Ground state of 5 particles with the Coulomb repulsion 1/r on a cone

5 identical classical particles lie on the cone z = 2ρ, ρ ≤ 1 (ρ is the distance from the z axis). Each of the 10 pairs adds v = 1/r, with r the straight-line distance. Enclose the lowest energy E₀ over all configurations.

Bounds, including the cost of any other n, are rounded outwards (lower ones down, upper ones up). Gaps come from the printed bounds.

The tangent in r² at r = 1.98 gives v ≥ 0.75757 − 0.064414r² (rounded outwards). All points lie in a ball of squared radius 1.5625, so Σ_pairs r² ≤ 39.0625, and E₀ ≥ 5.059. A regular 5-gon at ρ = 1 has the distances 1.176, 1.902. Unrounded, they give v = 0.851, 0.526, so E₀ ≤ 6.89.

The best of 600 numerical descents (point group C4v), with its particles grouped by place on the meridian, and with distances and energies from the unrounded positions:
particles | ρ | z | azimuths φ (°) | nearest r | Σv within
1 | 0 | 0 | – | 2.236 | 0
4 | 1 | 2 | 0 90 180 270 | 1.414 | 3.8284271
Pairs between rows add 1.7888544. The total, verified and rounded up, gives E₀ ≤ 5.617282.

Let K(x, x′) = Σ_m K_m(s, s′) cos m(φ − φ′), s being the place on the meridian. If each K_m is a positive semidefinite form in a few functions of s, then Σ_ij K, with i = j included, is a sum of squares. Subtracting it and sharing the one-body terms among the pairs gives E₀ ≥ 10 min [v − 2K(x, x′) + W(x) + W(x′)] with W = −K(x, x)/4. With functions adapted to the trial configuration above, a semidefinite program picks K at sampled positions, and the minimum is then bounded rigorously on small cells that cover all positions. Its dual, the relaxed optimum, is a pair distribution that no configuration need have. The table gives its (uncertified) particle count and mean z in zones cut midway between the rows above. Gaps are relative to 5a|v′(a)| = 3.55, with a = 1.41 the median nearest distance.
functions for m = 0, 1, … | relaxed optimum | lower bound | gap | seconds
3 1 | 1 at ≈0, 4 at 2 | 5.461 | 4.4% | 7.0
4 1 1 | 1 at ≈0, 4 at 2 | 5.617248 | 0.00096% | 6.6

A harmonic costs nothing on a thin ring where its own sum vanishes. On the trial's largest row, the unrounded angles give Σ_ij cos m(φ − φ′) = 0 for m = 1 to 2. Most of the best kernel's gap of 3.4×10⁻⁵ is lost in passing from sampled positions to whole cells.

The number n of particles with z < 1 is 1 in the trial and 1 in the best kernel's relaxed optimum. Once n is fixed, pairs with two, one or no particles there can have separate minima. For n = 1 a new kernel gives 4 × 0.495756885 + 6 × 0.605703891 ≥ 5.617250. One more kernel is made for n = 0 and one for n = 2 to 5 together (20 s in all), and each n takes the best bound from any kernel, the earlier ones included:
n | E, at least
0 | 6.472552
1 | 5.617250
2 | 5.956415
3 | 6.521287
4 to 5 | 7.200456
Every ground state thus has n = 1, and any other n costs at least 0.33 more. In all, 5.617250 ≤ E₀ ≤ 5.617282, a gap of 0.00090% against the tangent's 16%.